Handy–Bessis bounds for the well exp(x) + 10 exp(−x) + 10 exp(−2x) + exp(−3x)

A particle on the whole line has H = ½p² + V, with V = exp(x) + 10 exp(−x) + 10 exp(−2x) + exp(−3x) and ħ = m = 1. Bound the lowest level, E₀.

Bounds, including derived ones, are rounded outwards (lower ones down, upper ones up). Widths and widening factors come from the printed numbers.

In z = eˣ the potential is z + 10z⁻¹ + 10z⁻² + z⁻³, and a prime is d/dx = z d/dz. The lowest state has no node, so μₜ = ∫zᵗψ dx are the moments of a positive measure. For a test function h, (H − E)h = R with
  R = −0.5h″ + (z + 10z⁻¹ + 10z⁻² + z⁻³ − E)h.
At E = E₀, ∫Rψ dx = 0. Taking h = zᵗ for any integer t gives
  μₜ₊₁ − [0.5t² + E]μₜ + 10μₜ₋₁ + 10μₜ₋₂ + μₜ₋₃ = 0
With μ₀ = 1, in terms of E, μ₁, μ₋₁ and μ₂,
  μ₋₃ = 100 + E − 6μ₁ − 10Eμ₁ + 90μ₋₁ + 10μ₂
  μ₋₄ = −901 − 10E + 55μ₁ + 90Eμ₁ − 799.5μ₋₁ + Eμ₋₁ − 90μ₂
  μ₋₂ = −10 + 0.5μ₁ + Eμ₁ − 10μ₋₁ − μ₂
  μ₋₅ = 7990 + 80E − 489μ₁ − 797.5Eμ₁ + E²μ₁ + 7074μ₋₁ − 20Eμ₋₁ + 798μ₂ − Eμ₂

Their Hankel matrix must be positive, also when weighted by z. Where that fails, some h has R > 0, which the integral above forbids at E₀. At E = 8,
  h = z⁴ − 100z³ + 10000z² − 220000z + 1800000 − 3340000z⁻¹ + 2000000z⁻²
  h″ = 16z⁴ − 900z³ + 40000z² − 220000z − 3340000z⁻¹ + 8000000z⁻²
  R = z⁵ − 116z⁴ + 11260z³ − 320990z² + 3769001z − 19840100 + 46200000z⁻¹ − 35620000z⁻² − 11600000z⁻³ + 16660000z⁻⁴ + 2000000z⁻⁵
R is positive for z > 0, with minimum 1400 at z ≈ 3.96. As h > 0 too, the local energy E + R/h exceeds E, and E₀ > 8 (Barta).
At E = 9.6,
  h = z⁵ − 200z⁴ + 17000z³ − 540000z² + 8000000z − 52300000 + 120300000z⁻¹ − 114000000z⁻² + 40000000z⁻³
  h″ = 25z⁵ − 3200z⁴ + 153000z³ − 2160000z² + 8000000z + 120300000z⁻¹ − 456000000z⁻² + 360000000z⁻³
  R = z⁶ − 222.1z⁵ + 20530z⁴ − 781690z³ + 14432001z² − 138330200z + 696997000 − 1772570000z⁻¹ + 2050400000z⁻² − 553300000z⁻³ − 619700000z⁻⁴ + 286000000z⁻⁵ + 40000000z⁻⁶
R is positive for z > 0, with minimum 21000 at z ≈ 2.11. Here h changes sign at z ≈ 1.48 and 10.5. Kept only where h < 0, so that hR < 0, the test function is a trial state of energy below E, so E₀ < 9.6.
The table has the best bounds found as more moments are used, each with an exactly checked h. Diagonalization guides the search for E. The interval's width is relative to the first excitation energy, E₁ − E₀ ≈ 3.23.

moments | matrix size | E₀ | width | seconds
z⁻² to z² | 3 | ≥ 6.6 | — | 0.01
z⁻³ to z³ | 4 | ≥ 7.3 | — | 0.02
z⁻⁴ to z⁴ | 5 | ≥ 7.3 | — | 0.02
z⁻⁵ to z⁵ | 6 | [8.1, 21.9] | 4.3 | 0.05
z⁻⁶ to z⁶ | 7 | [8.1, 9.4] | 0.40 | 0.04
z⁻⁷ to z⁷ | 8 | [8.53, 9.4] | 0.27 | 0.04
z⁻⁸ to z⁸ | 9 | [8.53, 8.83] | 0.093 | 0.05
z⁻¹⁰ to z¹⁰ | 11 | [8.65, 8.750] | 0.031 | 0.08
z⁻¹² to z¹² | 13 | [8.684, 8.729] | 0.014 | 0.1
z⁻¹⁴ to z¹⁴ | 15 | [8.698, 8.720] | 0.0068 | 0.2
z⁻¹⁶ to z¹⁶ | 17 | [8.7052, 8.7144] | 0.0028 | 0.2

With moments from z⁻⁸ to z⁸: leaving out the matrix weighted by z widens the interval to [8.1, 22.6], by a factor of 48.

Let E* be the lowest level for V = exp(x) + 10 exp(−x) + 5 exp(−2x) + exp(−3x). With test functions h,
  R = −0.5h″ + (z + 10z⁻¹ + 5z⁻² + z⁻³ − E)h
  μₜ₊₁ − [0.5t² + E]μₜ + 10μₜ₋₁ + 5μₜ₋₂ + μₜ₋₃ = 0
  μ₋₃ = 50 + E − 3.5μ₁ − 5Eμ₁ + 15μ₋₁ + 5μ₂
  μ₋₄ = −151 − 5E + 12.5μ₁ + 15Eμ₁ − 24.5μ₋₁ + Eμ₋₁ − 15μ₂
  μ₋₂ = −10 + 0.5μ₁ + Eμ₁ − 5μ₋₁ − μ₂
At E = 7.5,
  h = z⁴ + 10000z² − 250000z + 2130000 − 3600000z⁻¹ + 2000000z⁻²
  h″ = 16z⁴ + 40000z² − 250000z − 3600000z⁻¹ + 8000000z⁻²
  R = z⁵ − 15.5z⁴ + 10010z³ − 344995z² + 4230001z − 22025000 + 50860000z⁻¹ − 44600000z⁻² + 4130000z⁻³ + 6400000z⁻⁴ + 2000000z⁻⁵
R is positive for z > 0, with minimum 13000 at z ≈ 3.60. Also h > 0, so E* > 7.5.
Moments from z⁻¹⁶ to z¹⁶ put E* in [8.253, 8.2634], and E* − E₀ in [−0.4614, −0.4418].